Consistent marginals for a spin-½ chain with XX, ZZ and Z terms

Each site n ∈ ℤ has a spin ½, with Pauli matrices Xₙ, Yₙ, Zₙ, and

H = Σₙ [−XₙXₙ₊₁ + ZₙZₙ₊₁ − Zₙ].

Bound the ground-state energy per site, e, by requiring a cluster's density matrix to look translation invariant.

Gaps and percentages come from the printed, rounded numbers, unless stated otherwise.

On sites 1, 2, 3, sharing each term equally among its copies gives

K = −(1/2) (X₁X₂ + X₂X₃) + (1/2) (Z₁Z₂ + Z₂Z₃) − (1/3) (Z₁ + Z₂ + Z₃),

whose translates add up to H. The sectors of K begin at −1.146 for even parity of the number of steps down from all spins up and −1.7295 for odd. The lowest is a root of 9λ³ − 3λ² − 35λ − 5. So e ≥ −1.730 (bounds are verified and rounded outwards). Averaged over translations, the true state has the same reduced density matrix (marginal) on sites 1, 2 and on 2, 3, and minimizing ⟨K⟩ under that condition raises the bound to −1.482. To see what matters, each row below requires one more operator to have the same mean on all its copies in the cluster. Each was picked for its gain and simplicity, from up to 13 tried at that step.

operator | copies' means in the previous optimal density matrix | e ≥ | part of the full gain so far
Zₙ | 0.75, −0.53, 0.75 | −1.482 | 100%

The multipliers of these conditions add terms that cancel between translates. Rounded, they give the certificate

K′ = −0.5 X₁X₂ − 0.5 X₂X₃ + 0.5 Z₁Z₂ + 0.5 Z₂Z₃ − 0.2 Z₁ − 0.6 Z₂ − 0.2 Z₃.

On ↑↑↑, ↑↓↓, ↓↑↓, ↓↓↑ the matrix is [[0, −0.5, 0, −0.5], [−0.5, 0.6, −0.5, 0], [0, −0.5, −1.2, −0.5], [−0.5, 0, −0.5, 0.6]]. The sectors of K′ begin at −1.486 for even parity and −1.480 for odd. The lowest is a root of 25λ³ + 15λ² − 43λ − 15. So e ≥ −1.486. The last row's −1.482 uses the multipliers before rounding, in a separate certificate.

On sites 1…4, equal shares give −1.4982, and equal marginals on 1, 2, 3 and on 2, 3, 4 give −1.4250.

operator | copies' means in the previous optimal density matrix | e ≥ | part of the full gain so far | lost if only this row is dropped (from unrounded values)
XₙXₙ₊₁ | 0.90, 0.48, 0.90 | −1.4479 | 69% | 14%
Zₙ | 0.30, 0.01, 0.01, 0.30 | −1.4281 | 96% | 27%
ZₙZₙ₊₁ | −0.634, −0.651, −0.634 | −1.4254 | 99.5% | 4%

Rounded, the multipliers of these conditions give

K″ = −0.025 X₁X₂ − 0.95 X₂X₃ − 0.025 X₃X₄ + 0.465 Z₁Z₂ + 0.07 Z₂Z₃ + 0.465 Z₃Z₄ − 0.2 Z₁ − 0.3 Z₂ − 0.3 Z₃ − 0.2 Z₄.

The sectors of K″ begin at −1.4257 for even parity and −1.423 for odd. So e ≥ −1.4257. The last row's −1.4254 uses the multipliers before rounding, and the full −1.4250 uses all the conditions, in separate certificates.

Matrix-product states of bond dimension χ give e ≤ −1.325 (χ = 2), −1.336 (χ = 4) and −1.337 (χ = 8 to 32). The best product state found has −1.125, so the correlation energy is about 0.212. The table's three lower bounds impose no condition, equal means for the terms of H, and equal marginals. The gap from the third to −1.337 is given relative to the correlation energy.

cluster | states | no condition | terms of H | marginals | gap | time
1, 2 | 4 | −2 | −2 | −2 | 313% | 0.02 s
1, 2, 3 | 8 | −1.730 | −1.482 | −1.482 | 68% | 0.03 s
1…4 | 16 | −1.4982 | −1.4254 | −1.4250 | 42% | 0.03 s
1…5 | 32 | −1.553 | −1.397 | −1.393 | 26% | 0.04 s
1…6 | 64 | −1.440 | −1.373 | −1.370 | 16% | 0.06 s
1…7 | 128 | −1.477 | −1.371 | −1.370 | 16% | 0.7 s

Hence −1.370 ≤ e ≤ −1.337. The lower bound comes from the marginals on sites 1…7, by a separate certificate that is not printed. On sites 1…7, operators outside H close 3% of the gap left at −1.371.

uncertified mean | optimum on 3 spins | on 7 | trial state
XₙXₙ₊₁ | 0.758 | 0.722 | 0.728
ZₙZₙ₊₁ | −0.576 | −0.506 | −0.467
Zₙ | 0.147 | 0.142 | 0.143

The optimum has entropy 0.84 bits on sites 1, 2, 3 but 1.17 on 1, 2, a drop that no translation-invariant state can have. On 1…7 the drop is 0.99 bits.

With coefficient g on O = Zₙ, equal marginals within sites 1…6 and freshly optimized trial states with χ ≤ 16 give:

g | e ≥ | e ≤ | product state | gap | ⟨O⟩ at the optimum | in the trial state
−0.25 | −1.335 | −1.276 | −1.008 | 22% | 0.007 | 0.027
−0.5 | −1.338 | −1.287 | −1.031 | 20% | 0.016 | 0.061
−1 | −1.370 | −1.337 | −1.125 | 16% | 0.142 | 0.143
−1.5 | −1.455 | −1.432 | −1.281 | 15% | 0.240 | 0.241
−2 | −1.608 | −1.581 | −1.500 | 33% | 0.330 | 0.361